Ranking 4 shapes of H₆⁵⁺

Shape I: Sites 1–6 are fixed at (0,0,2), (0,2,0), (1,1,1), (2,0,0), (2,2,2) and (3,3,1), in units of 1.4/√3.
Shape II: Sites 1–6 are fixed at (0,2,2), (1,1,1), (2,0,2), (2,2,0), (3,3,1) and (4,2,2), in units of 1.4/√3.
Shape III: Sites 1–6 are fixed at (0,2,1), (1,1,2), (1,3,0), (2,0,1), (2,2,3) and (3,3,2), in units of 1.4/√3.
Shape IV: Sites 1–6 are fixed at (0,2,2), (1,1,1), (2,0,2), (2,2,0), (3,3,1) and (4,4,0), in units of 1.4/√3.
Each site holds a proton. An electron in ℝ³ has H = −½Δ − Σ Zᵢ/rᵢ in atomic units, Zᵢ being the 6 charges and rᵢ its distances to them. How do I, II, III and IV rank by the ground energy E, and by E + U with the nuclear repulsion U?

Bounds are rounded outwards (lower ones down, upper ones up). Differences and the percentage come from the printed bounds.

First, each one's point group, its repulsion, and the upper bound from an atomic orbital exp(−Zᵢrᵢ) on the best site:
I (Cs): U = 5/1.4 + 7/√(15.68/3) + 2/√(21.56/3) + 1/√(37.24/3) is in [7.6631, 7.6632]. Site 3 feels the potential 4/1.4 + 1/2.29 ≈ 3.29, and gives E ≤ −3.36.
II (C₁): U = 5/1.4 + 6/√(15.68/3) + 3/√(21.56/3) + 1/√(31.36/3) is in [7.6242, 7.6243]. Site 2 feels the potential 3/1.4 + 1/2.29 + 1/2.68 ≈ 2.95, and gives E ≤ −3.11.
III (Cs): U = 5/1.4 + 6/√(15.68/3) + 4/√(21.56/3) is in [7.6879, 7.6880]. Site 2 feels the potential 3/1.4 + 2/2.29 ≈ 3.02, and gives E ≤ −3.17.
IV (Cs): U = 5/1.4 + 5/√(15.68/3) + 2/√(21.56/3) + 1/√(37.24/3) + 2/√15.68 is in [7.2934, 7.2935]. Site 2 feels the potential 3/1.4 + 1/2.29 + 1/3.52 ≈ 2.86, and gives E ≤ −3.03.

By Lieb's monotonicity theorem, E can't fall if none of the 15 distances shrinks.
E(II) ≤ E(IV): going from one to the other stretches R₁₆ from 3.23 to 3.96, R₂₆ from 2.68 to 3.52 and R₃₆ from 2.29 to 3.96.

Write E = −k²/2. Relative to −½Δ + k²/2, each k/rᵢ has the eigenvalue 1/n on the nth shell of Sturmians (hydrogen orbitals with exponent k) about its site. Raising these to 1/(N+1) past shell N can only strengthen the attraction, and dropping them only weaken it, so finite matrices enclose E (Birman–Schwinger). The table has these enclosures, and how many of the 6 pairs they order.
N | I | II | III | IV | by E | by E+U | time
2 | [−4.17, −2.45] | [−4.13, −2.39] | [−4.14, −2.42] | [−4.11, −2.29] | 0 | 0 | 0.1 s
4 | [−3.70, −3.53] | [−3.60, −3.41] | [−3.64, −3.47] | [−3.52, −3.22] | 1 | 0 | 0.2 s
6 | [−3.674, −3.644] | [−3.569, −3.535] | [−3.607, −3.575] | [−3.464, −3.409] | 6 | 5 | 0.5 s
8 | [−3.668, −3.655] | [−3.563, −3.548] | [−3.601, −3.587] | [−3.455, −3.436] | 6 | 6 | 2.4 s

With the best bounds above, the differences in E are III − I in [0.054, 0.081], II − III in [0.024, 0.053] and IV − II in [0.093, 0.127]. So I < III < II < IV. The widest enclosure is 9.5% of the least difference between I and IV, 0.2. Despite a smaller U, I binds the electron better than III. The differences in E + U are I − IV in [0.137, 0.170], II − I in [0.053, 0.082] and III − II in [0.010, 0.040]. So IV < I < II < III. I beats II although its nuclei repel more.